A lower bound from overlapping impurity models for a nine-site piece of the triangular lattice in the Hubbard model

The sites, with one orbital each, lie on a triangular grid:

 1   2
   3   4   5   6
         7   8
       9

The 13 nearest-neighbour bonds are 1–2–3–4–5–6, 7–8, 1–3, 2–4, 4–7, 5–7, 5–8, 6–8 and 7–9. The Hamiltonian is H = −t Σ hᵢⱼ + U Σ nᵢ↑nᵢ↓, where hᵢⱼ = Σσ (c†ᵢσ cⱼσ + h.c.) hops along a bond. Here t = −1 and U = 3, so energies are in units of |t|.

We bound E₀, the lowest energy of this finite lattice model with eight electrons, by writing H as small impurity models plus free electrons.

Bounds are rounded outwards (lower ones down, upper ones up). Gaps and their percentages come from the printed numbers.

The one-electron levels are −2.076, −1.704, −1 (twice), −0.676, 0.142, 0.796, 2.288 and 3.231, so eight free electrons close a shell below a gap of 0.324. The best determinant found, with Sᶻ = 1, gives −6.815 and a Lanczos vector of spin 1 over 15,876 determinants gives E₀ ≤ −7.499. The difference, 0.684, serves as the correlation energy.

Let P be the spin-summed density matrix of free electrons at a temperature τ. For τ = 2, the best of seven tried for single sites, the chemical potential is −0.58 and the occupations, each rounded from its full value, are 1.36, 1.27, 1.10 (×2), 1.02, 0.82, 0.67, 0.39 and 0.26. In P, site i is tied to just one other orbital, its bath fᵢ ∝ Σ Pᵢⱼcⱼ over j ≠ i. Since 3n↑n↓ = 1.5(n − 1)² + 1.5(n − 1), we take from H, for each site, the two-orbital piece 1.5(nᵢ − 1)² − vΣσ(c†ᵢσfᵢσ + h.c.) + a(nᵢ − 1) + b(Σσ f†ᵢσfᵢσ − 1), with fᵢ normalized. What remains has no interaction, and the lowest energies of all the parts add up to a lower bound, although the fᵢ overlap. A piece's lowest energy is taken over all electron numbers. Below, fᵢ is row i of 100P, rounded and without its smallest entries, for the first of the equivalent sites; v, a and b are tuned; and the slack is the piece's mean in the symmetry-averaged trial state less its bound.

sites | fᵢ ∝ | v | a | b | energy ≥ | slack
1 | −22c₂ − 22c₃ + 2c₄ | 0.53 | 0.87 | 0.35 | −0.5819 | 0.155
2, 3 | −22c₁ − 21c₃ − 21c₄ | 0.63 | 0.79 | 0.46 | −0.7348 | 0.079
4 | −21c₂ − 21c₃ − 21c₅ − 21c₇ + 2c₁ + 2c₆ + 2c₈ | 0.69 | 0.84 | 0.51 | −0.8330 | 0.110
5 | −22c₆ − 21c₄ − 20c₇ − 20c₈ | 0.69 | 0.67 | 0.54 | −0.8273 | 0.124
6 | −22c₅ − 22c₈ + 2c₄ + 2c₇ | 0.45 | 0.89 | 0.27 | −0.4594 | 0.102
7 | −23c₉ − 21c₄ − 21c₈ − 20c₅ + 2c₆ | 0.78 | 0.95 | 0.6 | −0.9950 | 0.087
8 | −22c₆ − 21c₇ − 20c₅ + 2c₄ | 0.58 | 0.76 | 0.4 | −0.6454 | 0.131
9 | −23c₇ | 0.27 | 1.05 | 0.13 | −0.2363 | 0.092

The 9 pieces add up to at least −6.0479. H's one-body matrix less theirs has eigenvalues e = −2.0760, −1.7522, −1.2255, −1.2231, −1.2226, −1.2214, −0.9406, −0.9132 and −0.7555, and the remainder is Σ e(n − 1) over those orbitals, plus (U/2)(8 − 9) = −1.5. With 8 electrons Σ e(n − 1) is at least −1.224, so E₀ ≥ −1.5 − 1.224 − 6.0479 = −8.7719. The 9 pieces' slacks add up to 0.959, which is 75% of the 1.2729 between this and the upper bound. The pieces take so much hopping that the gap at the Fermi level shrinks from 0.324 to almost nothing in the remainder.

With P unrounded, τ sets how far the baths reach. A piece can also be a bond with its baths (orthogonalized to it and each other), any one-body terms and tuned shares of U. Each bound is found and verified in about 0.2 s for sites and 1.1 s for bonds, and gaps are shares of the correlation energy.

τ | neighbours' share of Σ Pᵢⱼ², i ≠ j | E₀ ≥ from 9 sites | gap | E₀ ≥ from 13 bonds | gap
0.1 | 77% | −9.324 | 267% | −8.257 | 111%
0.2 | 82% | −9.051 | 227% | −8.207 | 104%
0.3 | 85% | −8.941 | 211% | −8.174 | 99%
0.5 | 90% | −8.815 | 192% | −8.125 | 92%
0.7 | 94% | −8.749 | 183% | −8.111 | 89%
1 | 97% | −8.664 | 170% | −8.111 | 89%
2 | 99% | −8.659 | 170% | −8.139 | 94%

Without baths, the bounds and gaps are −11.232 (546%) for sites, −10.507 (440%) for bonds, −9.127 (238%) for triples and −8.380 (129%) for connected sets of four. At best, −8.111 ≤ E₀ ≤ −7.499. At other U, the best of those temperatures give:

U | best determinant | E₀ ≤ | τ | E₀ ≥ from sites | gap | τ | E₀ ≥ from bonds | gap
0.5 | −10.5290 | −10.5591 | 0.1 | −10.7241 | 548% | 0.1 | −10.6024 | 144%
1 | −9.591 | −9.696 | 1 | −10.220 | 499% | 0.1 | −9.860 | 156%
2 | −8.062 | −8.454 | 2 | −9.308 | 218% | 0.5 | −8.861 | 104%
4 | −5.891 | −6.777 | 2 | −8.202 | 161% | 1 | −7.537 | 86%
8 | −4.272 | −5.202 | 2 | −7.268 | 222% | 2 | −6.298 | 118%